Three lower bounds compared for a linear rotor in an axial field

(a) A linear rotor has H = L² + V with V = −cos²θ, in units of its rotational constant. E₀ is its lowest energy. Bound E₀ by a solvable potential, by a factorization and by Temple's inequality.
(b) As in (a), with V = −2 cos²θ.

Bounds are rounded outwards (lower ones down, upper ones up), and energy variances are rounded up. Gaps, percentages and ratios of misses come from the rounded numbers as printed.

(a) The ground state has no node, so work among functions of θ alone. Here ∇²ψ = ψ″ + ψ′ cot θ, with weight sin θ. With c = cos θ ∈ [−1, 1], V = −c².

Without V, level n is n(n + 1). Since
  V + 1 = 1 − c² ≥ 0
min–max gives E₀ ≥ −1.

For real W(θ), integrating ‖ψ′ + Wψ‖² by parts gives H = A†A + U, with A = d/dθ + W and U = V + div W − W², where div W = W′ + W cot θ. As A†A ≥ 0, E₀ ≥ inf U, and a number lies under U if the difference can be written with no negative term. With W = (bc³ + ac) sin θ, U = b²c⁸ + (2ab − b²)c⁶ + (a² − 2ab + 5b)c⁴ + (−a² + 3a − 3b − 1)c² − a, and inf U is largest near a = 0.348 and b = −0.0229. For W = (7c/20 − c³/40) sin θ,
  div W = −c⁴/8 + 9c²/8 − 7/20 and W² = −c⁸/1600 + 29c⁶/1600 − 7c⁴/50 + 49c²/400
  U = c⁸/1600 − 29c⁶/1600 + 3c⁴/200 + c²/400 − 7/20
  U + 7/20 = c⁸/1600 − 29c⁶/1600 + 3c⁴/200 + c²/400 = c²(1 − c²)[c²(7/400 − c²/1600) + 1/400] ≥ 0
so E₀ ≥ −7/20 = −0.35.

Let E₁ be the next level in this sector. Without V, level n is n(n + 1). Since
  V + 1 = 1 − c² ≥ 0
min–max gives E₁ ≥ 2 − 1 = 1. If E₁ ≥ ρ, then (H − E₀)(H − ρ) ≥ 0, so a state of mean energy η < ρ and variance σ² gives Temple's bounds η − σ²/(ρ − η) ≤ E₀ ≤ η.

For ψ = 1 + 3c²/16, Hψ = −3c⁴/16 + c²/8 − 3/8. Averaging over the normalized measure, ⟨cⁿ⁺²⟩/⟨cⁿ⟩ = (n + 1)/(n + 3) and odd moments vanish, so ⟨c²⟩ = 1/3, ⟨c⁴⟩ = 1/5, ⟨c⁶⟩ = 1/7 and ⟨c⁸⟩ = 1/9. Then
  ‖ψ‖² = ⟨9c⁴/256 + 3c²/8 + 1⟩ = 9/1280 + 1/8 + 1 = 1449/1280
  (ψ, Hψ) = ⟨−9c⁶/256 − 21c⁴/128 + 7c²/128 − 3/8⟩ = −9/1792 − 21/640 + 7/384 − 3/8 = −10607/26880
  ‖Hψ‖² = ⟨9c⁸/256 − 3c⁶/64 + 5c⁴/32 − 3c²/32 + 9/64⟩ = 1/256 − 3/448 + 1/32 − 1/32 + 9/64 = 247/1792
so η = (−10607/26880)/(1449/1280) = −10607/30429 and σ² = (247/1792)/(1449/1280) − (10607/30429)² < 0.00025. Thus E₀ ≥ −10607/30429 − 0.00025/(1 + 10607/30429) > −0.348768.

So −0.348768 ≤ E₀ ≤ −0.348581, a gap of 0.029% of the zero-point energy (0.651). Numerically (uncertified) E₀ ≈ −0.3486024. On the same scale the lower bounds −1.000000, −0.350000 and −0.348768 miss it by 100%, 0.21% and 0.025%, and the upper by 0.0033%. Here Temple's inequality comes 0.0013976/0.0001656 ≈ 8.4 times closer than the factorization.

(b) With c = cos θ ∈ [−1, 1], V = −2c².

Without V, level n is n(n + 1). Since
  V + 2 = 2 − 2c² = 2(1 − c²) ≥ 0
min–max gives E₀ ≥ −2.

With W = ac sin θ, U = a²c⁴ + (−a² + 3a − 2)c² − a, and inf U is largest near a = 0.684. For W = (2c/3) sin θ,
  div W = 2c² − 2/3 and W² = 4c²/9 − 4c⁴/9
  U = 4c⁴/9 − 4c²/9 − 2/3
  U + 7/9 = 4c⁴/9 − 4c²/9 + 1/9 = (4/9)(c² − 1/2)² ≥ 0
so E₀ ≥ −7/9 > −0.77778.

Without V, level n is n(n + 1). Since
  V + 2 = 2 − 2c² = 2(1 − c²) ≥ 0
min–max gives E₁ ≥ 2 − 2 = 0.

For ψ = 1 + 2c²/5, (H + 1)ψ = −4c⁴/5 + 4c²/5 + 1/5. Averaging over the normalized measure, ⟨cⁿ⁺²⟩/⟨cⁿ⟩ = (n + 1)/(n + 3) and odd moments vanish, so ⟨c²⟩ = 1/3, ⟨c⁴⟩ = 1/5, ⟨c⁶⟩ = 1/7 and ⟨c⁸⟩ = 1/9. Then
  ‖ψ‖² = ⟨4c⁴/25 + 4c²/5 + 1⟩ = 4/125 + 4/15 + 1 = 487/375
  (ψ, (H + 1)ψ) = ⟨−8c⁶/25 − 12c⁴/25 + 22c²/25 + 1/5⟩ = −8/175 − 12/125 + 22/75 + 1/5 = 923/2625
  ‖(H + 1)ψ‖² = ⟨16c⁸/25 − 32c⁶/25 + 8c⁴/25 + 8c²/25 + 1/25⟩ = 16/225 − 32/175 + 8/125 + 8/75 + 1/25 = 779/7875
so η = −1 + (923/2625)/(487/375) = −2486/3409 and σ² = (779/7875)/(487/375) − (923/3409)² < 0.00287. Thus E₀ ≥ −2486/3409 − 0.00287/(2486/3409) > −0.73319.

So −0.73319 ≤ E₀ ≤ −0.72924, a gap of 0.31% of the zero-point energy (1.27). Numerically (uncertified) E₀ ≈ −0.729391. On the same scale the lower bounds −2.00000, −0.77778 and −0.73319 miss it by 100%, 3.8% and 0.30%, and the upper by 0.012%. Here Temple's inequality comes 0.048389/0.003799 ≈ 13 times closer than the factorization.